Gap of a valence-bond solid of spins 3/2 and 1

An infinite chain repeats the sites A, B, C, D, of spins 3/2, 1, 1, 3/2. H = Σhᵢ has P(5/2) on AB, P(2) on BC, P(5/2) on CD and P(2) + 2P(3) on DA, where P(J) projects two neighbours on total spin J. Bound the bulk gap Δ.

All bounds are rounded outwards (lower ones down, upper ones up). The percentage width comes from the printed bounds, as does the percentage after “at least”, which is rounded down.

The ground state Ω has n = 1, 1, 1, 2 spin-½ singlets on AB, BC, CD, DA, which caps J at 3/2, 1, 3/2, 1, and is unique by the AKLT argument. With x = Sᵢ·Sᵢ₊₁:
AB, CD: J = 1/2, 3/2, 5/2 has x = −5/2, −1, 3/2, so h = (2x + 5)(x + 1)/20
BC: J = 0, 1, 2 has x = −2, −1, 1, so h = (x + 2)(x + 1)/6
DA: J = 0, 1, 2, 3 has x = −15/4, −11/4, −3/4, 9/4, so h = −(4x + 15)(4x + 11)(4x − 17)/1920

Upper bounds. The single mode ΣuᵢSᵢᶻΩ is orthogonal to Ω. Sᵢᶻ raises a bond's total spin J by at most 1, so the bond costs K|uᵢ − uᵢ₊₁|², with K the product of the top J's probability, the mean squared matrix element and the first penalty. Correlations are ⟨SᵢᶻSⱼᶻ⟩ = (Sᵢ+1)(Sⱼ+1)/3 times −n/(n+2) for each bond between.
bond | J: probability | squared element | K | −n/(n+2)
AB | 1/2: 4/9, 3/2: 5/9 | 3/2 → 5/2: 3/10 | 1/6 | −1/3
BC | 0: 1/3, 1: 2/3 | 1 → 2: 5/18 | 5/27 | −1/3
CD | 1/2: 4/9, 3/2: 5/9 | 3/2 → 5/2: 3/10 | 1/6 | −1/3
DA | 0: 3/8, 1: 5/8 | 1 → 2: 2/3 | 5/12 | −1/2
For uᵢ = (−1)ⁱ a cell has energy 101/27 and squared norm 1901/159, so Δ ≤ 0.313. Optimizing a plane wave that alters Ω's matrix-product tensors on 1, 2, 3, 4 sites (11, 36, 108, 374 parameters, 0.8 s) gives Δ ≤ 0.307, 0.2831, 0.28228, 0.28221 at a phase per cell of 0. On 3 sites, waves with Sᶻ = 0, 1, 2 give 0.28228, 0.28228, 0.693.

On three sites the penalized spins of the two bonds overlap by 6j symbols. The lowest sectors of h₁ + h₂ with several states in which both bonds can be penalized:
sites | total spin | bond spins | overlaps | least nonzero level
ABC | 3/2 | 5/2 × 2 | [[√5/10]] | 20E² − 40E + 19 = 0, E = (10 − √5)/10
ABC | 5/2 | 5/2 × 2 | [[√30/10]] | 10E² − 20E + 7 = 0, E = (10 − √30)/10
CDA | 1 | 5/2 × 2 | [[√5/10]] | 20E² − 40E + 19 = 0, E = (10 − √5)/10
CDA | 2 | 5/2 × 2,3 | [[√35/10,√2/10]] | 100E³ − 400E² + 461E − 126 = 0, E = 0.3958
CDA | 3 | 5/2 × 2,3 | [[2√5/5,√5/5]] | 5E² − 20E + 19 = 0, E = (10 − √5)/5
BCD has the same least levels as ABC.
DAB has the same least levels as CDA.
Over all sectors, listed or not, the nonzero levels are at least 0.4522 on ABC and BCD; 0.3957 on CDA and DAB. As H² ≥ Σ(hᵢ + hᵢ₊₁)² − Σhᵢ², and h² is at most its largest weight times h, H² ≥ γH holds with γ, set by DA, equal to 0.3957 + 0.3957 − 2, which is not positive.

Lower bounds. Let εₘ be the least nonzero level of m consecutive terms with open ends. Terms more than 1 apart commute, so their products are ≥ 0, and ‖h‖ ≤ 2. Squaring the block and adding its translates, as Knabe did, then gives Δ ≥ (mεₘ − 2)/(m − 1), which no length below makes positive. Gosset and Mozgunov's weights j(m + 1 − j) on the terms give (28/27)(ε₆ − 3/14) at m = 6. More flexibly, a semidefinite program makes Σᵢⱼhᵢhⱼ/(m − |i − j|) − γΣhᵢ/m + Y⊗1 − 1⊗Y ≥ 0 on the block, where Y acts on the excited states of m − 1 terms, within each total spin. Over all translates Y cancels and only distant products are missing, so H² ≥ γH and Δ ≥ γ.
m | largest matrix | εₘ ≥ | its total spin and sites | Gosset–Mozgunov | unknowns in Y | γ | seconds
2 | 3 | 0.3957 | 2, CDA | none | 5 | fails (≈ −0.16) | 0.04
3 | 8 | 0.3398 | 2, CDAB | none | 42 | 0.214 | 0.2
4 | 24 | 0.3259 | 2, BCDAB | none | 344 | 0.2791 | 0.5
5 | 81 | 0.3214 | 5/2, ABCDAB | 0.0390 | 3084 | 0.28156 | 9
6 | 220 | 0.3137 | 2, CDABCDA | 0.103 | – | not run | 0.4

What mattered at m = 4. Each version of that inequality is limited by a worst block state (uncertified), whose products at distance 0, 1, … add up to about the best γ, in units of its energy. With Y = 0 it has 16, 34, 34, 16% of its energy on successive terms (averaged over degenerate states), whereas Y forces equal shares, on average over where the block starts.
version | % of its energy in the leading parts of h | products by distance | γ
Y = 0 | DA(2): 40, AB(5/2): 25, CD(5/2): 25, BC(2): 10, the rest: <1 | 1.004, −0.953, 0.085, 0.001 | 0.136
no products beyond distance 1 | DA(2): 30, AB(5/2): 25, CD(5/2): 25, BC(2): 19, the rest: 1 | 1.0057, −0.9159 | 0.0898
full | DA(2): 31, AB(5/2): 25, CD(5/2): 25, BC(2): 19, the rest: <1 | 1.002, −0.802, 0.078, 0.001 | 0.2791

So 0.28156 ≤ Δ ≤ 0.28221, a width of 0.23% of the upper bound. The bound from the best explicit u above is too high by at least 10%.